A spin-4 Bose gas with collision energies 8, 2, 2, 0, 1: bounds for all particle numbers

N bosons of spin f = 4 share one spatial mode, so each has 9 states. With n_F the number of pairs of total spin F = 0, 2, 4, 6, 8,
H = 8 n₀ + 2 n₂ + 2 n₄ + n₈.
Bound the ground-state energy E_N for every N, and the energy per pair e = lim 2E_N/N².

After allowing for any numerical error, bounds are rounded outwards (lower ones down, upper ones up). Gaps and percentages come from the printed numbers.

The energy per pair is linear in the fractions x_F of pairs with each F, and any condensate bounds it from above. In one Zeeman state the x_F are squared Clebsch–Gordan coefficients, and the energies are about 1 for |4⟩, 0.5333 for |3⟩, 1.060 for |2⟩, 1.184 for |1⟩ and 1.882 for |0⟩. The lowest has x = (0, 0, 0, 7/15, 8/15) and the energy 8/15. Among all superpositions of two Zeeman states, the following have the two lowest interior minima. The state √p |4⟩ + √(1 − p) |1⟩ has p² + (508/429) (1 − p)² + (2/5) p(1 − p), which is at most 0.642 at p = 0.552. The state √p |4⟩ + √(1 − p) |2⟩ has p² + (758/715) (1 − p)² + (14/15) p(1 − p), which is at most 0.748 at p = 0.527. A search over all 9 amplitudes finds nothing below the best of these, so e ≤ 0.534, with x ≈ (0, 0, 0, 0.467, 0.533).

For k = 1, …, 8, the rank-k multipole's square, N + 2 Σ R_k(F) n_F with the 6j symbol R_k(F) = 9{4 4 F; 4 4 k}, isn't negative. So G_k = Σ R_k(F) x_F ≥ −1/(N − 1), which tends to 0. Minimizing over the x_F under such conditions bounds e from below. Start from e ≥ 0 at x₆ = 1, and each time impose the violated one that gains most.
1. G₂ = (1540 x₀ + 883 x₂ − 230 x₄ − 791 x₆ + 784 x₈)/1540 is −0.514 there. Imposing G₂ ≥ 0 gives e ≥ 0.502, at x₆ = 112/225 and x₈ = 113/225. In its place, G₃ (which was −0.15) would give 0.377.
All 8 now hold. As Σ x_F = 1,
8 x₀ + 2 x₂ + 2 x₄ + x₈ = 113/225 + (44/45) G₂ + (163/25) x₀ + (164/175) x₂ + (863/525) x₄,
so for every N, (113/225) N(N − 1) − (44/45) N ≤ 2E_N ≤ (8/15) N(N − 1).

Unrounded, the best condensate has G₁ ≈ 0.45, G₂ ≈ 0.032, G₃ ≈ 0.064, G₄ ≈ 0.22, G₅ ≈ 0.21, G₆ ≈ 0.10, G₇ ≈ 0.025, G₈ ≈ 0.0026. With its energy rounded up to 0.534, the excess of 0.032 over 0.502 comes from the certificate's terms (multiplier times value in the unrounded state), led by (44/45)·0.0318 for G₂ (97%). The other 3% is rounding.

Any q of the bosons have at least the q-particle ground energy, so that energy per pair also bounds e. It can be taken for the plain H, or after subtracting the best multiples of the G_k.
q | levels | e ≥, plain | e ≥, with G_k | gap | time
2 | 5 | 0.000 | 0.502 | 5.0% | <1 ms
3 | 13 | 0.266 | 0.502 | 5.0% | 30 ms
4 | 33 | 0.355 | 0.502 | 5.0% | 40 ms
6 | 151 | 0.426 | 0.502 | 5.0% | 60 ms
8 | 526 | 0.457 | 0.502 | 5.0% | 0.3 s
Gaps are shares of 53/45 − 0.534, the gain over the mean pair energy. So 0.502 ≤ e ≤ 0.534. With the energy capped at that upper bound, the linear program proves that the optimal condensate has x₀ ≤ 0.005 and a spin per boson, √(20 G₁), of 2.71 to 3.01.

At finite N, the bounds on E_N are:
N | ≥ (same certificate) | ≥ (linear program at this N) | ≤ (diagonalization) | ≤ (condensate)
6 | 4.6 | 4.6 | 6.5 | 8.0
8 | 10.1 | 10.1 | 12.9 | 15.0
9 | 13.6 | 13.6 | 16.9 | 19.2
12 | 27.2 | 27.2 | 32.1 | 35.2
16 | 52.4 | 52.4 | 59.8 | 64.0